Lower bounds from smaller clusters, for charges (+2, −1, −1, −1) of masses (5, 1, 1, 1)

Four point charges move in continuous three-dimensional space, with H = Σ pᵢ²/2mᵢ + Σᵢ<ⱼ qᵢqⱼ/rᵢⱼ and ħ = 1. Particles 1 to 4 have charges +2, −1, −1, −1 and masses 5, 1, 1, 1. E is the bottom of the spectrum, at zero total momentum. No exclusion principle is imposed, as if identical particles were bosons or all had different internal states. Labels such as 12 name groups of particles. Bound E by splitting H.

Bounds are rounded outwards (lower ones down, upper ones up). Gaps, and percentages of them, come from the printed numbers.

If H is split into pieces, E is at least the sum of their ground energies. An attraction −g/r with kinetic energy νk²/2, where the momentum k is conjugate to the separation, has the ground energy −g²/(2ν). An isolated pair has ν = 1/mᵢ + 1/mⱼ:
attracting pairs | g | ν | energy alone
12, 13, 14 | 2 | 1.2 | −5/3

Drop the repulsions (23, 24, 34) and divide each particle's kinetic energy equally among its attractions. Rounded down, the pairs get ν₁₂ = ν₁₃ = ν₁₄ = 16/15, so E ≥ −½[3 × 4/(16/15)] = −5.6250. Tuning the shares was found to gain under 1%.

At zero total momentum p₁ can be eliminated, and any combination Σcₙpₙ with cⱼ − cᵢ = 1 (and c₁ = 0) is conjugate to the separation of i and j. A semidefinite program picks
k₁₂ = p₂ + 0.08p₃ + 0.08p₄, ν₁₂ = 1.181
k₁₃ = 0.08p₂ + p₃ + 0.08p₄, ν₁₃ = 1.181
k₁₄ = 0.08p₂ + 0.08p₃ + p₄, ν₁₄ = 1.181
To three decimals, Σνk² is 1.196p₂² + 1.196p₃² + 1.196p₄² + 0.393p₂·p₃ + 0.393p₂·p₄ + 0.393p₃·p₄, and twice the kinetic energy is 1.2p₂² + 1.2p₃² + 1.2p₄² + 0.4p₂·p₃ + 0.4p₂·p₄ + 0.4p₃·p₄. Unrounded, the latter minus the former is positive semidefinite. So E ≥ −½[3 × 4/1.181] ≥ −5.0805.

A triple can also keep part of a repulsion. Each takes a positive part of the kinetic form, which fixes its three ν (rounded here, with their shares of the isolated values; the rest of each is spent in triples that lack that pair). Its energy is at least inf (hφ)/φ for its Hamiltonian h and any φ > 0 (Barta). Here log φ is a polynomial of 255 terms in compactified distances, and Bernstein expansions verify the infimum. With optimized shares:
123 (and likewise 124, 134): potential −1/r₁₂ − 1/r₁₃ + 1/r₂₃, with ν₁₂ = 0.6000 (50%), ν₁₃ = 0.6000 (50%), ν₂₃ = 0.8063 (40%). Its pair 12 alone would have −0.8333, and the triple is above −0.87635.
So E ≥ −3 × 0.87635 ≥ −2.6291.

From above, 200 correlated Gaussians give E ≤ −2.5182, in ball arithmetic. Relative to that energy:
pieces | E ≥ | gap | seconds
pairs, equal shares | −5.6250 | 123% | –
pairs, mixed momenta | −5.0805 | 102% | 0.02
triples | −2.6291 | 4.4% | 23
Thus −2.6291 ≤ E ≤ −2.5182, from the row for triples. Triples close 96% of the gap that pairs leave.

The rest is uncertified. The triples' own trial energies add up to −2.6113, so up to about 16% of their gap comes from bounding them, and the rest from the splitting. With the repulsions dropped, the best triples would give about −5.06. In the Gaussian state the repulsion is 1.77 (23, 24, 34), or 69% of the pairs' gap of 2.5623.

The relaxations' optimal ⟨1/r⟩, beside the Gaussian state's:
pairs | coupling | pairs' optimum | triples' optimum | Gaussians
12, 13, 14 | −2 | 1.69 | 1.1 | 1.14
23, 24, 34 | +1 | dropped | 0.51 | 0.591